A sum of squares for free fermions on the complete graph of five sites

The c are fermion operators, and n = c†c. There are N particles. Enclose the lowest eigenvalue E₀ of
  (a) H = −(2c†₁c₂ + 2c†₁c₃ + 2c†₁c₄ + 2c†₁c₅ − c†₂c₃ + 2c†₂c₄ + 2c†₂c₅ + 2c†₃c₄ + 2c†₃c₅ + 2c†₄c₅ + h.c.); N = 2
  (b) H = −(c†₁c₂ + c†₁c₃ + 2c†₁c₄ + 2c†₁c₅ + 2c†₂c₃ + c†₂c₄ + 2c†₂c₅ + c†₃c₄ + 2c†₃c₅ + 2c†₄c₅ + h.c.); N = 2
  (c) H = (c†₁c₂ + c†₁c₃ − 2c†₁c₄ − 2c†₁c₅ + c†₂c₃ − 2c†₂c₄ − 2c†₂c₅ + c†₃c₄ + c†₃c₅ + c†₄c₅ + h.c.); N = 3

Bounds are rounded outwards (lower ones down, upper ones up). Unless stated otherwise, percentages come from the rounded numbers as printed.

(a) The aim is to write the energy as a constant plus squares A†A, whose means cannot be negative. H is unchanged by complex conjugation and the site permutations (1 4 5), (1 4) and (2 3). Average the ground state over the group that these generate, and write ≃ between operators that then have equal means. Then H ≃ −24c†₁c₂ − 12c†₁c₄ + 2c†₂c₃. Take
  A₁ = 3c₁ − 2c₂ − 2c₃
    A₁†A₁ = 9n₁ + 4n₂ + 4n₃ − (6c†₁c₂ + 6c†₁c₃ − 4c†₂c₃ + h.c.) ≃ 9n₁ + 8n₂ − 24c†₁c₂ + 8c†₂c₃
  A₂ = 2c†₁ + 3c†₂ + 2c†₄ + 2c†₅
    A₂†A₂ = 21 − 4n₁ − 9n₂ − 4n₄ − 4n₅ − (6c†₁c₂ + 4c†₁c₄ + 4c†₁c₅ + 6c†₂c₄ + 6c†₂c₅ + 4c†₄c₅ + h.c.) ≃ 21 − 12n₁ − 9n₂ − 36c†₁c₂ − 24c†₁c₄
  (Σn − 2) ≃ −2 + 3n₁ + 2n₂, whose mean is 0
Let W = A₁†A₁ + 2A₂†A₂ + 5(Σn − 2), and compare it with the energy term by term:
operator | coefficient in W | in 4H
c†₁c₂ | −24 + 2·(−36) = −96 | −96
c†₁c₄ | 2·(−24) = −48 | −48
c†₂c₃ | 8 | 8
n₁ | 9 + 2·(−12) + 5·3 = 0 | 0
n₂ | 8 + 2·(−9) + 5·2 = 0 | 0
1 | 2·21 + 5·(−2) = 32 | 0
So 4H ≃ W − 32. As ⟨W⟩ ≥ 0, E₀ ≥ −8.

For an upper bound, take the state (unnormalized; a ket lists its sites' occupations, and its own creation operators stand in the order of those sites):
  2|11000⟩ − 2|10100⟩ − 3|01100⟩ − 2|01010⟩ − 2|01001⟩ + 2|00110⟩ + 2|00101⟩ on sites 1, 2, 3, 4 and 5, with ⟨c†₁c₂⟩ = ⟨c†₁c₃⟩ = ⟨c†₂c₄⟩ = ⟨c†₂c₅⟩ = ⟨c†₃c₄⟩ = ⟨c†₃c₅⟩ = 2/11, ⟨c†₁c₄⟩ = ⟨c†₁c₅⟩ = ⟨c†₄c₅⟩ = 8/33, ⟨c†₂c₃⟩ = −4/11
This gives −24·(2/11) − 12·(8/33) + 2·(−4/11) = −8 from the hopping. So ⟨H⟩ = −8. The bounds meet, so E₀ = −8.

(b) H is unchanged by complex conjugation and the site permutations (1 2 4 3) and (1 4). Average the ground state over the group that these generate, and write ≃ between operators that then have equal means. Then H ≃ −8c†₁c₂ − 8c†₁c₄ − 16c†₁c₅. Take
  A₁ = c₁ + c₃ − c₅
    A₁†A₁ = n₁ + n₃ + n₅ + (c†₁c₃ − c†₁c₅ − c†₃c₅ + h.c.) ≃ 2n₁ + n₅ + 2c†₁c₂ − 4c†₁c₅
  A₂ = 9c†₁ + 3c†₂ + 3c†₃ + 9c†₄ + 7c†₅
    A₂†A₂ = 229 − 81n₁ − 9n₂ − 9n₃ − 81n₄ − 49n₅ − (27c†₁c₂ + 27c†₁c₃ + 81c†₁c₄ + 63c†₁c₅ + 9c†₂c₃ + 27c†₂c₄ + 21c†₂c₅ + 27c†₃c₄ + 21c†₃c₅ + 63c†₄c₅ + h.c.) ≃ 229 − 180n₁ − 49n₅ − 216c†₁c₂ − 180c†₁c₄ − 336c†₁c₅
  (Σn − 2) ≃ −2 + 4n₁ + n₅, whose mean is 0
Let W = 12A₁†A₁ + A₂†A₂ + 39(Σn − 2):
operator | in W | in 24H
c†₁c₂ | 12·2 − 216 = −192 | −192
c†₁c₄ | −180 | −192
c†₁c₅ | 12·(−4) − 336 = −384 | −384
n₁ | 12·2 − 180 + 39·4 = 0 | 0
n₅ | 12 − 49 + 39 = 2 | 0
1 | 229 + 39·(−2) = 151 | 0
So 24H ≃ W − 151 − 2n₅ − 12c†₁c₄. As ⟨W⟩ ≥ 0 and products of n's have means in [0, 1] and the other terms in [−½, ½], E₀ ≥ (−151 − 2 − 6)/24 = −53/8 = −6.625.

For an upper bound, take the state:
  5|11000⟩ + 5|10100⟩ + 3|10001⟩ − 5|01010⟩ − 3|01001⟩ − 5|00110⟩ − 3|00101⟩ + 3|00011⟩ on sites 1, 2, 3, 4 and 5, with ⟨c†₁c₂⟩ = ⟨c†₁c₃⟩ = ⟨c†₂c₄⟩ = ⟨c†₃c₄⟩ = −9/136, ⟨c†₁c₄⟩ = ⟨c†₂c₃⟩ = 59/136, ⟨c†₁c₅⟩ = ⟨c†₂c₅⟩ = ⟨c†₃c₅⟩ = ⟨c†₄c₅⟩ = 15/68
This gives −8·(−9/136) − 8·(59/136) − 16·(15/68) = −110/17 from the hopping. So ⟨H⟩ = −110/17 ≤ −6.4705.

Hence −6.625 ≤ E₀ ≤ −6.4705, a gap of 2.4% of the energy that the trial state gains by hopping (6.471). Numerically (uncertified) E₀ ≈ −6.4721, so the lower bound has 99% of the slack. Of the unrounded lower bound's slack in the ground state, in shares rounded to add up, the squares in turn hold 35%, 3%, and the leftover terms 62%.

(c) H is unchanged by complex conjugation and the site permutations (1 4 2 5) and (1 2). Average the ground state over the group that these generate, and write ≃ between operators that then have equal means. Then H ≃ 4c†₁c₂ + 8c†₁c₃ − 16c†₁c₄. Take
  A₁ = c₁ + c₂ − c₄ − c₅
    A₁†A₁ = n₁ + n₂ + n₄ + n₅ + (c†₁c₂ − c†₁c₄ − c†₁c₅ − c†₂c₄ − c†₂c₅ + c†₄c₅ + h.c.) ≃ 4n₁ + 4c†₁c₂ − 8c†₁c₄
  A₂ = 2c†₂ − c†₃ + 2c†₄
    A₂†A₂ = 9 − 4n₂ − n₃ − 4n₄ + (2c†₂c₃ − 4c†₂c₄ + 2c†₃c₄ + h.c.) ≃ 9 − 8n₁ − n₃ + 8c†₁c₃ − 8c†₁c₄
  (Σn − 3) ≃ −3 + 4n₁ + n₃, whose mean is 0
Let W = A₁†A₁ + A₂†A₂ + (Σn − 3):
operator | in W | in H
c†₁c₂ | 4 | 4
c†₁c₃ | 8 | 8
c†₁c₄ | −8 − 8 = −16 | −16
n₁ | 4 − 8 + 4 = 0 | 0
n₃ | −1 + 1 = 0 | 0
1 | 9 − 3 = 6 | 0
So H ≃ W − 6. Thus E₀ ≥ −6.

For an upper bound, take the state:
  2|11010⟩ − 2|11001⟩ − |10110⟩ + |10101⟩ − 2|10011⟩ + |01110⟩ − |01101⟩ + 2|01011⟩ on sites 1, 2, 3, 4 and 5, with ⟨c†₁c₂⟩ = ⟨c†₄c₅⟩ = −3/10, ⟨c†₁c₃⟩ = ⟨c†₂c₃⟩ = ⟨c†₃c₄⟩ = ⟨c†₃c₅⟩ = −1/5, ⟨c†₁c₄⟩ = ⟨c†₁c₅⟩ = ⟨c†₂c₄⟩ = ⟨c†₂c₅⟩ = 1/5
This gives 4·(−3/10) + 8·(−1/5) − 16·(1/5) = −6 from the hopping. So ⟨H⟩ = −6. The bounds meet, so E₀ = −6.